Weighted clusters for the mixed-field Ising model on a partly triangle-decorated maple-leaf lattice, J = (0.6, 1, 1, −0.4), g = 1.5, h = 1.2

Spins 1/2 with Pauli matrices X, Y, Z sit on the infinite maple-leaf lattice with an extra site joined to both ends of each bond of one kind. Its 2D cell has nine sites (A1 to A6, B1 to B3), and A5(0,−1) is A5 shifted by (0,−1) cells. Each cell's 21 bonds form four symmetry classes:
class 1, J₁ = 0.6: A1–A3, A1–A4, A2–A5(0,−1), A2–A6(−1,−1), A3–A4, A5–A6(−1,0) (original bonds, making triangles)
class 2, J₂ = 1: A1–A2, A3–A6, A4–A5 (original bonds, making dimers)
class 3, J₃ = 1: A1–B1, A2–B1, A3–B2, A4–B3, A5–B3, A6–B2 (making three-site paths)
class 4, J₄ = −0.4: A1–A5(0,−1), A1–A6, A2–A3(−1,−1), A2–A4, A3–A5, A4–A6(−1,0) (original bonds, making hexagons)
H = Σ J ZᵢZⱼ − h Σ Xᵢ − g Σ Zᵢ counts each bond once, with g = 1.5 and h = 1.2. Bound the ground-state energy per site, e.

Bounds are rounded outwards (lower ones down, upper ones up). Unless stated otherwise, gaps and percentages come from the printed numbers.

Let z₁, z₂, z₃, z₄ be the means of ⟨ZZ⟩ over each class, x(A), x(B) those of ⟨X⟩ over each letter's sites and m(A), m(B) those of ⟨Z⟩ over each letter's sites. Then e = 0.4 z₁ + (1/3)z₂ + (2/3)z₃ − (4/15)z₄ − 0.8 x(A) − 0.4 x(B) − m(A) − 0.5 m(B). A site's X term anticommutes with its half of its bonds plus its Z term, of norm 3.5 at an A site and 2.5 at a B site. Their squares add, so e ≥ −(2/3)√(1.2² + 3.5²) − (1/3)√(1.2² + 2.5²) ≥ −3.3911.

Any state bounds e from above. These repeat a unit along the given cell vectors, perhaps with commuting or disjoint gates on top, so that interval arithmetic can evaluate them on the infinite lattice.
optimized unit | repeated by | e ≤
27 unentangled spins | (1,2) (1,−1) | −1.6409
27 spins with 63 commuting gates exp(−iθSᶻSᶻ), one a bond, in local axes | (1,2) (1,−1) | −1.6765
three 9-site clusters | (1,2) (1,−1) | −1.6756
three 9-site clusters joined by three 4-site gates | (1,2) (1,−1) | −1.6827

For Anderson's cluster bound, spread one cell's total couplings, 3.6 for z₁, 3 for z₂, 6 for z₃, −2.4 for z₄, −7.2 for x(A), −3.6 for x(B), −9 for m(A) and −4.5 for m(B), over the matching terms in a cluster, to make an operator W. Averaged over its symmetry copies, ⟨W⟩ = 9e in the ground state, so e ≥ λ/9 for its lowest eigenvalue λ. The weights can be tuned, and other terms added with weights that cancel over equivalent places, since neither changes that average. These are four of 34 clusters tried with tuned weights, each the best trade-off of bound and simplicity in its size range, except III, picked as a weaker contrast:
I, A1 with five of its six neighbours: A1, B1, A2, A5(0,−1), A4, A3
II, A1 with its six neighbours and one further site: A1, B1, A2, A4, A3, A6, A5(0,−1), A6(−1,−1)
III, a class-2 bond with four of its seven neighbours and two further sites: A1, A2, A4, A5(0,−1), A3, A6(−1,−1), B3, B3(0,−1)
IV, B1 with its two neighbours and eight further sites: B1, A1, A2, A4, A5(0,−1), A3, A6(−1,−1), A6, A3(−1,−1), A5, A4(0,−1)

The table has certified lower bounds on e, with the number of free weights in brackets. The gap is from a row's best bound to the best trial state's energy, relative to that energy's magnitude, 1.6827.
cluster | sites | bonds by class | equal weights | tuned weights | added pair terms | added three-site terms | gap | seconds
I | 6 | 4+1+2+2 | −1.9425 | −1.7481 (13) | −1.7347 (40) | −1.7342 (112) | 3.1% | 0.6
II | 8 | 6+2+2+3 | −1.9074 | −1.7274 (21) | −1.7153 (85) | not run | 1.9% | 2
III | 8 | 6+1+2+2 | −2.1080 | −1.8548 (6) | −1.8471 (14) | −1.8468 (22) | 9.8% | 0.3
IV | 11 | 6+5+2+6 | −2.0292 | −1.7185 (14) | −1.7092 (58) | not run | 1.6% | 5
On IV, tuned weights close 90% of the gap from −2.0292 and added pair terms 2.7%. The 6 sites of I beat the 8 of III by 0.1126.

Number the sites of III from 1 to 8. Each row's terms share its weight evenly.
for | terms | equal weight | mean in a ground state of that W | tuned weight
z₁ | 1–3, 2–4 | 1.2 | −0.728 | 0.57
z₁ | 1–5, 2–6 | 1.2 | 0.0003 | 1.73
z₁ | 3–5, 4–6 | 1.2 | −0.126 | 1.3
z₂ | 1–2 | 3 | −0.882 | 3
z₃ | 3–7, 4–8 | 6 | −0.603 | 6
z₄ | 1–4, 2–3 | −2.4 | 0.723 | −2.4
x(A) | 1, 2 | −2.4 | 0.381 | −3.94
x(A) | 3, 4 | −2.4 | 0.524 | −3.23
x(A) | 5, 6 | −2.4 | 0.614 | −0.03
x(B) | 7, 8 | −3.6 | 0.630 | −3.6
m(A) | 1, 2 | −3 | 0.023 | −3.89
m(A) | 3, 4 | −3 | −0.147 | −4.35
m(A) | 5, 6 | −3 | 0.787 | −0.76
m(B) | 7, 8 | −4.5 | 0.456 | −4.5
Equal weights let m(A) be −0.147 on site 3 but 0.787 on the equivalent site 5. Tuning gives these two terms the weights −2.2 and −0.38, and both means become 0.209 in a mixture of the tuned W's lowest states. With these rounded weights, interval Cholesky factorization proves W ≥ −16.6930, so e ≥ −1.8548.

That optimum still tells apart operators that the lattice makes equivalent. Added terms equalize the sets (a), (b) and (c) in turn, each the best of up to four tried, using six of the eight further free weights.
set | added terms | mean just before its turn | weight
(a) | Y₁Y₃, Y₂Y₄ | 0.076 | −0.9
(a) | Y₁Y₅, Y₂Y₆ | 0.203 | 0.64
(a) | Y₄Y₆, Y₃Y₅ | 0.145 | 0.26
(b) | Z₁X₃, Z₂X₄ | 0.153 | 0.59
(b) | X₁Z₅, X₂Z₆ | 0.127 | −0.27
(b) | Z₃X₅, Z₄X₆ | 0.117 | −0.32
(c) | X₁Z₃, X₂Z₄ | 0.219 | 0.45
(c) | Z₁X₅, Z₂X₆ | 0.188 | −0.2
(c) | X₃Z₅, X₄Z₆ | 0.198 | −0.25
The 14 earlier weights are now 0.48, 1.78, 1.34, 3, 6, −2.4, −3.6, −3.38, −0.22, −3.6, −4.06, −4.61, −0.33, −4.5. With this rounding, W ≥ −16.6286, so e ≥ −1.8477, a gain of 0.0071. With unrounded weights, the three steps bring 80%, 12% and 8% of the gain. The table's −1.8471 comes from a separate certificate, with all 14 free weights tuned to seven decimals.

The best lower bound is the table's entry for IV with added pair terms, whose certificate isn't printed. So −1.7092 ≤ e ≤ −1.6827, which is 0.0418 to 0.0683 below the unentangled state's −1.6409. Diagonalizing 9 sites with periods (1,0) (0,1) gives an uncertified −1.6922.
uncertified mean | optimum of cluster IV | best trial state | difference × coefficient in e
z₁ | −0.1742 | −0.1805 | −0.0025
z₂ | −0.2715 | −0.2903 | −0.0063
z₃ | −0.0323 | −0.0256 | 0.0045
z₄ | 0.4376 | 0.4437 | −0.0016
x(A) | 0.7404 | 0.6991 | 0.0330
x(B) | 0.7786 | 0.7760 | 0.0010
m(A) | 0.2495 | 0.2486 | 0.0009
m(B) | 0.5151 | 0.5202 | −0.0026
The last column adds up to 0.0264, which differs from cluster IV's gap of 0.0265 owing to rounding.

Retuning cluster IV, without added terms, at other values of g gives these bounds, beside some of its uncertified means:
g | e ≥ | m(A) | m(B)
0 | −1.4511 | 0.0001 | 0.00
0.5 | −1.4831 | 0.09 | 0.19
1 | −1.5749 | 0.17 | 0.37
2 | −1.9101 | 0.34 | 0.62
2.5 | −2.1531 | 0.46 | 0.72
3.5 | −2.8182 | 0.74 | 0.84
Used as a trial state at another g, the original ground state has energy e + (−(2/3)m(A) − (1/3)m(B))(g − 1.5), which can't be below that row's bound. Since e ≤ −1.6827, g = 2 gives (2/3)m(A) + (1/3)m(B) ≤ (−1.9101 + 1.6827)/(−0.5) ≤ 0.455 and g = 1 gives (2/3)m(A) + (1/3)m(B) ≥ (−1.5749 + 1.6827)/0.5 ≥ 0.215.